Bose–Hubbard model on the zigzag chain at filling 1/3

Each site of the infinite zigzag chain (short bonds join i to i + 1, and long bonds i to i + 2) holds any number of bosons, n = b†b. A site has 2 short bonds and 2 long bonds.
H = −Σ_short K_ij − ½ Σ_long K_ij + Σ u_i, with K_ij = b_i†b_j + h.c. and u = 2n(n − 1).
Bound e, the lowest energy per site at mean density ⟨n⟩ = 1/3.

Bounds and percentage ranges are rounded outwards (lower ends down, upper ends up). Gaps and other percentages come from the printed numbers.

Anderson's bound writes H as a sum of overlapping cluster Hamiltonians h, each at least its lowest level. A chemical potential handles the density: replacing u by v = u + 3n shifts e by 1. Each h conserves N = Σ n, so small N can be diagonalized (levels at or near the minimum are rounded down, to certified floors). For the tail of large N, h is bounded by a sum of one-site floors, since ±K_ij ≤ n_i + n_j.
A short bond has h = −K₁₂ + (1/3)(v₁ + v₂). On |1, 1⟩, |2, 0⟩ (symmetrized) it is [2, −2; −2, 10/3]. For N = 0…2 the lowest levels are 0, −0.0001, 0.558. For whole n the floor is (2/3)n² − (2/3)n ≥ 0 on each end, so h ≥ 0 for all N.
A long bond has 1/2 times the h of a short bond.
So e ≥ −1 − 0.0001 − 0.0001 ≥ −1.001.

For the star of bonds around a site, let h be 0.53u + 1.24n at the centre, plus the mean of 0.29u + 0.82n − K over its 2 short neighbours, plus the mean of 0.18u + 0.38n − 0.5K over its 2 long neighbours. For N = 0…6 the lowest levels are 0, −0.1168, −0.1171, −0.028, 0.153, 0.438, 0.828. For whole n the floor is 1.06n² − 1.32n ≥ 0.3n − 0.56 on the centre, 0.29n² − 0.38n ≥ 0.3n − 0.39 on each of 2 tips and 0.18n² − 0.24n ≥ 0.3n − 0.36 on each of 2 tips, so h ≥ 0.3N − 2.06, which is at least 0.04 from N = 7 on. The stars add up to H with u replaced by u + 2.44n, so e ≥ −61/75 − 0.1171 ≥ −0.931.

Trial states bound e from above. The best Gutzwiller product of one-site states that was found has probabilities P(0), P(1), … ≈ 0.688, 0.290, 0.021, 0.001, <0.001, … with |⟨b⟩| = 0.56. From its unrounded amplitudes, on-site energy 0.089 and hopping −0.949 give e ≤ −0.860. Products of clusters of 2 sites, holding 1/2 of the short bonds, give −0.864. Matrix-product states of bond dimension 2, 4, 8 and 12 give −0.891, −0.895, −0.895 and −0.895.

In the table, a cluster's bonds first have equal weights within a class, each with its share of its ends. Then each u, n and bond gets its own weight. The chemical potential is optimized for every entry. Sectors up to the listed N (lower for a row's smaller clusters) are certified one by one, on symmetric states, which hold the lowest level by Perron–Frobenius. A double star is a bond and every bond that touches it. A star's rim is the bonds among its tips. 'With all neighbours' adds every adjacent site, and all bonds among them. An asterisk means that the tail's floor is reached, so a higher N could do better. Gaps from the reweighted bounds to −0.895 are relative to T = 0.955, the size of the hopping energy in the matrix-product state.
clusters | sites | N ≤ | states in the largest sector | e ≥ (equal) | e ≥ (reweighted) | gap | seconds
bonds | 2, 2 | 24 | 13 | −1.001 | −1.001 | 11% | 0.2
triangles | 3 | 4 | 9 | −1.001 | −1.001 | 11% | 0.07
two triangles on one bond | 4 | 5 | 28 | −0.943 | −0.943 | 5.0% | 0.1
stars | 5 | 6 | 80 | −0.931 | −0.931 | 3.8% | 0.2
stars with their rims | 5 | 6 | 110 | −0.931 | −0.930 | 3.7% | 0.2
6 consecutive sites | 6 | 8 | 651 | −0.931 | −0.928 | 3.5% | 0.6
double stars | 6, 7 | 10 | 4032 | −0.925 | −0.916 | 2.2% | 2
triangles with all neighbours | 7 | 10 | 4032 | −0.918 | −0.916 | 2.2% | 1
bonds with all neighbours | 6, 7 | 10 | 4032 | −0.924 | −0.916 | 2.2% | 2
8 consecutive sites | 8 | 11 | 15912 | −0.915 | −0.912 | 1.8% | 4
9 consecutive sites | 9 | 15 | 245322 | −0.916 | −0.911 | 1.7% | 200
10 consecutive sites | 10 | 13 | 248710 | −0.911 | −0.907* | 1.3% | 96

For the 10 consecutive sites, leaving the weights of n, of u or of the bonds unoptimized gives −0.909, −0.910 or −0.910. With all weights free, also making equivalent sites agree on every P(n) up to n = 4 adds nothing visible. Thus −0.907 ≤ e ≤ −0.895, and the Gutzwiller bound is too high by 3.6% to 5.0% of T.

With the hopping scaled by s, using reweighted triangles with all neighbours:
s | e ≥ | Gutzwiller e ≤ | its largest |⟨b⟩|
1/4 | −0.212 | −0.185 | 0.52
1/2 | −0.440 | −0.398 | 0.54
3/4 | −0.675 | −0.625 | 0.56
5/4 | −1.159 | −1.099 | 0.57
3/2 | −1.403 | −1.340 | 0.57
2 | −1.896 | −1.829 | 0.57
As e is concave in s, the true hopping energy at s = 1 is at least (−1.896 + 0.895)/1 = −1.001 and at most (−0.895 + 0.212)/0.75 < −0.910.